Blume–Emery–Griffiths model on the trillium lattice, with J₁, J₂, J₃, J₄, K₁ and D

The infinite trillium lattice has sites (2,1,−1), (0,0,0), (−1,2,1), (1,−1,2), repeated with periods (4,0,0), (0,4,0) and (0,0,4), with metric R² = x² + y² + z². Each site has a spin S = 0 or ±1, and H = Σ J SᵢSⱼ + Σ K Sᵢ²Sⱼ² + Σ D Sᵢ², counting each pair once, with couplings labelled by symmetry class.

class | R² | example | pairs per site
1 | 6 | (2,1,−1) to (0,0,0) | 3
2 | 14 | (0,0,0) to (3,2,1) | 6
3 | 16 | (0,0,0) to (4,0,0) | 3
4 | 22 | (0,0,0) to (−3,3,2) | 3

Bound the ground-state energy per site, E₀, for (J₁, J₂, J₃, J₄, K₁, D) = (3, −2, 1, 2, −2, 3), (5, −3, −3, 1, 5, 5), (8, 3, −7, −5, 7, 8) and (4, −1, 1, −1, −3, 5).

With spatial averages Q = ⟨S²⟩, C = ⟨SᵢSⱼ⟩ and X = ⟨Sᵢ²Sⱼ²⟩, the energy per site is E = 3J₁C₁ + 6J₂C₂ + 3J₃C₃ + 3J₄C₄ + 3K₁X₁ + DQ. An inequality that holds in every state of a small cluster can be averaged over all the cluster's symmetry images. That makes it a linear constraint on these moments in any configuration, periodic or not. Below, a, b, c, … are the values on a cluster's sites, in order, and brackets give the classes of their pairs. Each step adds a constraint that the last optimum violates, and minimizes E again. The steps were picked from a wider search, with the final certificate known.

For (3, −2, 1, 2, −2, 3), E = 3Q + 9C₁ − 12C₂ + 3C₃ + 6C₄ − 6X₁. Term by term, E ≥ −36 at the moments (Q, C₁, C₂, C₃, C₄, X₁) = (0, −1, 1, −1, −1, 1).
On the pair a (0,0,0), b (3,2,1) [in class 2], the integer N = b−a has ⟨N⟩ = 0 and ⟨N²⟩ = 2Q − 2C₂, so N(N−1) ≥ 0 gives L₁ = Q − C₂ ≥ 0. It was −1 at the last optimum; now linear programming gives E ≥ −33 at (1, −1, 1, −1, −1, 1).
On the triangle a (0,0,0), b (4,0,0), c (2,1,3) [ac, bc in class 2; ab in 3], (2c−a−b)(2c−a−b−1) ≥ 0 gives L₂ = 3Q − 4C₂ + C₃ ≥ 0. It was −2; now E ≥ −27 at (1, −1, 1, 1, −1, 1).
On (2,1,−1), (0,0,0), (−1,−2,1) [ab, bc in 1; ac in 4], a² + 2b² + c² + 2ab + 2ac + 2bc − a²b² − b²c² ≥ 0 in all 3³ states, so L₃ = 2Q + 2C₁ + C₄ − X₁ ≥ 0. It was −2; now E ≥ −18 at (1, 0, 1, 1, −1, 1).
On (0,0,0), (3,2,1), (1,3,2) [bc in 1; ab, ac in 2], b² + c² − ab − ac + bc − b²c² ≥ 0 in all 3³ states, so L₄ = 2Q + C₁ − 2C₂ − X₁ ≥ 0. It was −1, but (1, 0, 1/2, −1, −1, 1) still reaches −18.
On the sites of L₂, ab − ac − bc ≥ −1 in all 3³ states, so L₅ = 1 − 2C₂ + C₃ ≥ 0. It was −1; now E ≥ −15 at (1, −1/2, 3/4, 1/2, −1, 0).
On (2,1,−1), (0,0,0) [in class 1], −a² − b² + a²b² ≥ −1 in all 3² states, so L₆ = 1 − 2Q + X₁ ≥ 0. It was −1, but (1, 0, 1/2, 0, −1, 1) still reaches −15.
On (0,0,0), (4,0,0), (2,−3,3) [ab in 3; ac, bc in 4], ab + ac + bc ≥ −1 in all 3³ states, so L₇ = 1 + C₃ + 2C₄ ≥ 0. It was −1; now E ≥ −13 at (1, −1/3, 1/3, −1/3, −1/3, 1).
The certificate is E + 13 = 2L₃ + 5L₄ + L₅ + L₆ + 2L₇ + 9(1 − Q), in which no term is negative. From above, a search of periodic cells suggests S = −1 where 2x + y + z ≡ 0, 1, 3 mod 8; otherwise S = +1 (8-site cell). Per cell SᵢSⱼ sums to −8 over 24, 16 over 48, −8 over 24 and −8 over 24 pairs, which matches the optimum, so E₀ = −13.
Relative to the ordering energy (a uniformly random configuration’s energy minus this one’s), −2/3 + 13 = 37/3, the gap went 186%, 162%, 114%, 41%, 41%, 16%, 16%, 0, and dropping one constraint reopens it to 16% (L₃), 41% (L₄), 4.1% (L₅), 8.1% (L₆) or 16% (L₇). For general couplings the multipliers are 2J₁ + 2J₂ + 2J₃ − J₄ on L₃, 2J₄ − J₁ − 4J₂ − 4J₃ on L₄, J₁ + J₂ + 4J₃ − 2J₄ on L₅, J₁ − 2J₂ − 2J₃ + J₄ + 3K₁ on L₆, 2J₄ − J₁ − J₂ − J₃ on L₇ and −6K₁ − D on (1 − Q). Varying D alone, the proof holds for D ≤ 12.

For (5, −3, −3, 1, 5, 5), E = 5Q + 15C₁ − 18C₂ − 9C₃ + 3C₄ + 15X₁. With L₁ to L₇, E ≥ −37/2 at (1/2, −1, 0, 1, 1, 0).
On (0,0,0), (4,0,0) [in class 3], (a−b)(a−b−1) ≥ 0 gives L₈ = Q − C₃ ≥ 0. It was −1/2; now E ≥ −14 at (1/2, −1, 0, 1/2, 1, 0).
On the sites of L₆, ab + a²b² ≥ 0 in all 3² states, so L₉ = C₁ + X₁ ≥ 0. It was −1; now E ≥ −53/4 at (1/2, 0, 1/2, 1/2, −3/4, 0).
On (1,3,−2), (0,0,0), (4,0,0) [ab in 2; bc in 3; ac in 4], (2b−a−c)(2b−a−c−1) ≥ 0 gives L₁₀ = 3Q − 2C₂ − 2C₃ + C₄ ≥ 0. It was −5/4; now E ≥ −19/2 at (1/2, 0, 1/2, 1/2, 1/2, 0).
On the sites of L₄, (b+c−2a)(b+c−2a−1) ≥ 0 gives L₁₁ = 3Q + C₁ − 4C₂ ≥ 0. It was −1/2; now E ≥ −9 at (3/5, −1/5, 2/5, 3/5, 1/5, 1/5).
On (0,0,0), (4,0,0), (3,2,1) [bc in 1; ac in 2; ab in 3], (b+c−2a)(b+c−2a−1) ≥ 0 gives L₁₂ = 3Q + C₁ − 2C₂ − 2C₃ ≥ 0. It was −2/5; now E ≥ −42/5 at (3/5, −1/5, 2/5, 2/5, −1/5, 1/5).
On the tetrahedron a (0,0,0), b (3,2,1), c (1,3,2), d (2,1,3), add these lines, whose means follow the arrows:
  2a² → 2Q
  bc + bd + cd → 3C₁
  −2(ab + ac + ad) → −6C₂
  b²c² + b²d² + c²d² → 3X₁
Over 3⁴ states the least sum is 0, so L₁₃ = 2Q + 3C₁ − 6C₂ + 3X₁ ≥ 0. It was −6/5; now E ≥ −43/6 at (2/3, −1/3, 2/9, 11/18, −1/3, 1/3).
On a (0,0,0), b (4,0,0), c (3,2,1), d (1,−1,2), e (1,3,2), add:
  4(a² + d²) + 2(b² + e²) → 12Q
  8ad + 3(bc + ce) → 14C₁
  −4(ac + cd) − 6(ae + bd) → −20C₂
  −6(ab + de) → −12C₃
  4be → 4C₄
  b²c² + c²e² → 2X₁
Over 3⁵ states the least sum is 0, so L₁₄ = 6Q + 7C₁ − 10C₂ − 6C₃ + 2C₄ + X₁ ≥ 0. It was −41/9; now E ≥ −5/2 at (1/2, 0, 1/6, 1/2, 5/6, 0).
On (−2,1,−1), (0,0,0), (−1,2,1) [all pairs in class 1], −a² − b² − c² + a²b² + a²c² + b²c² ≥ −1 in all 3³ states, so L₁₅ = 1 − 3Q + 3X₁ ≥ 0. It was −1/2; now E ≥ −5/3 at (1/3, 0, 1/9, 1/3, 5/9, 0).
The certificate is E + 5/3 = 3L₉ + (1/2)L₁₃ + (3/2)L₁₄ + (5/3)L₁₅ + 4X₁. Take S = +1 where z ≡ 0 mod 3; otherwise S = 0 (12-site cell). Per cell SᵢSⱼ sums to 0 over 36, 8 over 72, 8 over 36 and 8 over 36 pairs, and the moments are (1/3, 0, 1/9, 2/9, 2/9, 0), so E₀ = −5/3.
Relative to the ordering energy, 10 + 5/3 = 35/3, the gap went 144%, 106%, 99%, 67%, 63%, 58%, 47%, 7.1%, 0, and dropping one constraint reopens it to 21% (L₉), 3.6% (L₁₃), 47% (L₁₄) or 7.1% (L₁₅). The simpler choice of S = 0 everywhere has moments (0, 0, 0, 0, 0, 0), so the certificate's nonzero term is L₁₅ = 1, and it lies (5/3)·1 = 5/3 above the lower bound.

For (8, 3, −7, −5, 7, 8), E = 8Q + 24C₁ + 18C₂ − 21C₃ − 15C₄ + 21X₁. With L₁ to L₁₅, E ≥ −49 at (1, −1, −1, 1, 1, 1).
On the tetrahedron a (0,0,0), b (3,2,1), c (1,3,2), d (2,1,3) [bc, bd, cd in 1; ab, ac, ad in 2], b² + c² + d² + ab + ac + ad + 2bc + 2bd + 2cd ≥ 0 in all 3⁴ states, so L₁₆ = Q + 2C₁ + C₂ ≥ 0. It was −2; now E ≥ −92/3 at (2/3, 1/6, −1, 2/3, 1, 1/3).
On (0,0,0), (−3,3,2) [in class 4], (b−a)(b−a−1) ≥ 0 gives L₁₇ = Q − C₄ ≥ 0. It was −1/3; now E ≥ −77/3 at (2/3, 1/6, −1, 2/3, 2/3, 1/3).
On a (−2,1,−1), b (2,1,−1), c (0,0,0), d (−1,−2,1), e (1,−1,2), add:
  −4c² → −4Q
  cd + ce → 2C₁
  2(ad + be) → 4C₂
  −4ab → −4C₃
  −2(ae + bd) → −4C₄
  2(a²c² + b²c²) + c²d² + c²e² → 6X₁
Over 3⁵ states the least sum is −4, so L₁₈ = 2 − 2Q + C₁ + 2C₂ − 2C₃ − 2C₄ + 3X₁ ≥ 0. It was −17/6; now E ≥ −200/17 at (13/34, −3/17, −1/34, 13/34, 13/34, 3/17).
On the tetrahedron a (2,1,−1), b (0,0,0), c (4,0,0), d (3,2,1), add:
  2(c² + d²) → 4Q
  3cd + 2(ac + ad) − ab → 6C₁
  −2bd → −2C₂
  −2bc → −2C₃
  a²b² − c²d² → 0, in class 1
Over 3⁴ states the least sum is 0, so L₁₉ = 2Q + 3C₁ − C₂ − C₃ ≥ 0. It was −2/17; now E ≥ −82/7 at (5/14, −1/7, −1/14, 5/14, 5/14, 1/7).
On a (3,2,−3), b (1,−1,−2), c (1,3,−2), d (0,0,0), e (4,0,0), f (3,2,1), add:
  a² + b² + c² + d² + e² + f² → 6Q
  ab + ae + be + cd + cf + df → 6C₂
  −3(af + bc + de) → −9C₃
  −2(ad + bf + ce) → −6C₄
  a²c² + b²d² + e²f² → 3X₁
Over 3⁶ states the least sum is −1, so L₂₀ = 1 + 6Q + 6C₂ − 9C₃ − 6C₄ + 3X₁ ≥ 0. It was −31/14; now E ≥ −9 at (3/5, −4/15, −1/15, 7/15, 2/15, 4/15).
The certificate is E + 9 = (9/2)L₉ + (2/3)L₁₅ + 5L₁₆ + (7/2)L₁₈ + 2L₁₉ + (4/3)L₂₀. Take S = −1 where z ≡ 0, 3, 7 mod 10; S = +1 for 2, 5, 8; otherwise S = 0 (20-site cell). Per cell SᵢSⱼ sums to −16 over 60, −8 over 120, 28 over 60 and 8 over 60 pairs, which matches the optimum, so E₀ = −9.
Relative to the ordering energy, 44/3 + 9 = 71/3, the gap went 169%, 92%, 70%, 12%, 11%, 0, and dropping one constraint reopens it to 2.2% (L₉), 0.083% (L₁₅), 19% (L₁₆), 6.4% (L₁₈), 1.1% (L₁₉) or 11% (L₂₀). As C₁ = −4/15 − (1/5)L₉ − (1/15)L₁₅ + (1/5)L₁₆ + (1/5)L₁₈ + (1/5)L₁₉ − (1/15)L₂₀, any configuration within ε of E₀ has −4/15 − (1/10)ε ≤ C₁ ≤ −4/15 + (1/10)ε.

For (4, −1, 1, −1, −3, 5), E = 5Q + 12C₁ − 6C₂ + 3C₃ − 3C₄ − 9X₁. With L₁ to L₂₀, E ≥ −86/5 at (1, −3/5, 1/5, −3/5, 1, 1).
On the sites of L₇, (a+b−2c)(a+b−2c−1) ≥ 0 gives L₂₁ = 3Q + C₃ − 4C₄ ≥ 0. It was −8/5; now E ≥ −16 at (1, −3/5, 1/5, −3/5, 3/5, 1).
On the sites of L₁₅, 2a² + 2b² + 2c² + 3ab + 3ac + 3bc − a²b² − a²c² − b²c² ≥ 0 in all 3³ states, so L₂₂ = 2Q + 3C₁ − X₁ ≥ 0. It was −4/5; now E ≥ −13 at (1, −1/3, 1/3, −1/3, 2/3, 1).
On a (2,1,−1), b (0,0,0), c (4,0,0), d (1,3,2), e (2,1,3), add:
  a² + c² + d² + e² → 4Q
  ab + ac + de → 3C₁
  −(ad + bd + be + ce) → −4C₂
  bc − ae → 0, in class 3
  −cd → −C₄
  −(a²c² + d²e²) → −2X₁
Over 3⁵ states the least sum is 0, so L₂₃ = 4Q + 3C₁ − 4C₂ − C₄ − 2X₁ ≥ 0. It was −1; now E ≥ −38/3 at (1, −1/3, 1/9, −7/9, 5/9, 1).
On (2,1,−1), (0,0,0), (4,0,0) [ab, ac in 1; bc in 3], 2a² + b² + c² + 2ab + 2ac + 2bc − a²b² − a²c² ≥ 0 in all 3³ states, so L₂₄ = 2Q + 2C₁ + C₃ − X₁ ≥ 0. It was −4/9; now E ≥ −23/2 at (1, −1/3, 1/12, −1/3, 2/3, 1).
On a (1,3,−2), b (2,1,−1), c (0,0,0), d (4,0,0), e (4,4,0), f (3,2,1), g (1,3,2), add:
  5(b² + f²) + 4d² + 2(a² + g²) + c² + e² → 20Q
  3(bc + bd + df + ef) − 3(ab + fg) → 6C₁
  −3(ac + ae + af + bg + cg + eg) → −18C₂
  6ag + 3(cd + de) → 12C₃
  −6(ad + dg) → −12C₄
  −(b²c² + e²f²) − 2(a²b² + b²d² + d²f² + f²g²) → −10X₁
Over 3⁷ states the least sum is −2, so L₂₅ = 1 + 10Q + 3C₁ − 9C₂ + 6C₃ − 6C₄ − 5X₁ ≥ 0. It was −7/4; now E ≥ −54/5 at (1, −1/3, 1/5, −1/3, 1/5, 1).
The certificate is E + 54/5 = (13/5)L₂₂ + (3/5)L₂₃ + (3/5)L₂₄ + (2/5)L₂₅ + (39/5)(1 − Q) + (13/5)(1 − X₁). Take S = −1 at (−4,−4,−4), (−4,0,−4), (0,4,−4), (4,4,−4), (−1,−2,−3), (3,−2,−3), (7,2,−3), (7,6,−3), (5,−1,−2), (−3,3,−2), (1,3,−2), (1,7,−2), (5,7,−2), (−2,−3,−1), (2,1,−1), (6,1,−1), (−2,5,−1), (4,−4,0), (−4,0,0), (0,0,0), (4,4,0), (3,−2,1), (7,−2,1), (−1,2,1), (−1,6,1), (7,6,1), (1,−1,2), (−3,3,2), (5,3,2), (1,7,2), (−2,−3,3), (6,−3,3), (2,1,3), (2,5,3), (4,−4,4), (−4,0,4), (4,0,4), (−4,4,4), (0,4,4), (−1,−2,5), (−1,2,5), (3,6,5), (7,6,5), (5,−1,6), (5,3,6), (−3,7,6), (1,7,6), (2,−3,7), (6,−3,7), (−2,1,7), (2,1,7), (−2,5,7); otherwise S = +1, with periods (12,0,0), (0,12,0), (0,0,12) (108-site cell). Per cell SᵢSⱼ sums to −108 over 324, 72 over 648, −76 over 324 and 84 over 324 pairs, and the moments are (1, −1/3, 1/9, −19/81, 7/27, 1), so −54/5 ≤ E₀ ≤ −274/27. The gap, (3/5)·(8/27) + (3/5)·(8/81) + (2/5)·(28/27) = 88/135, comes from L₂₃ = 8/27, L₂₄ = 8/81 and L₂₅ = 28/27. The search did not close it.
Relative to the ordering energy, −2/3 + 274/27 = 256/27, the gap went 74%, 62%, 30%, 27%, 14%, 6.9%, and dropping one constraint widens it to 18% (L₂₂), 9.0% (L₂₃), 7.8% (L₂₄) or 14% (L₂₅). The simpler choice of S = −1 where 2x + y + z ≡ 0, 1, 3 mod 8; otherwise S = +1 (8-site cell) has moments (1, −1/3, 1/3, −1/3, −1/3, 1), so the certificate's nonzero term is L₂₅ = 2, and it lies (2/5)·2 = 4/5 above the lower bound.

The searches whose results were kept took 3 s.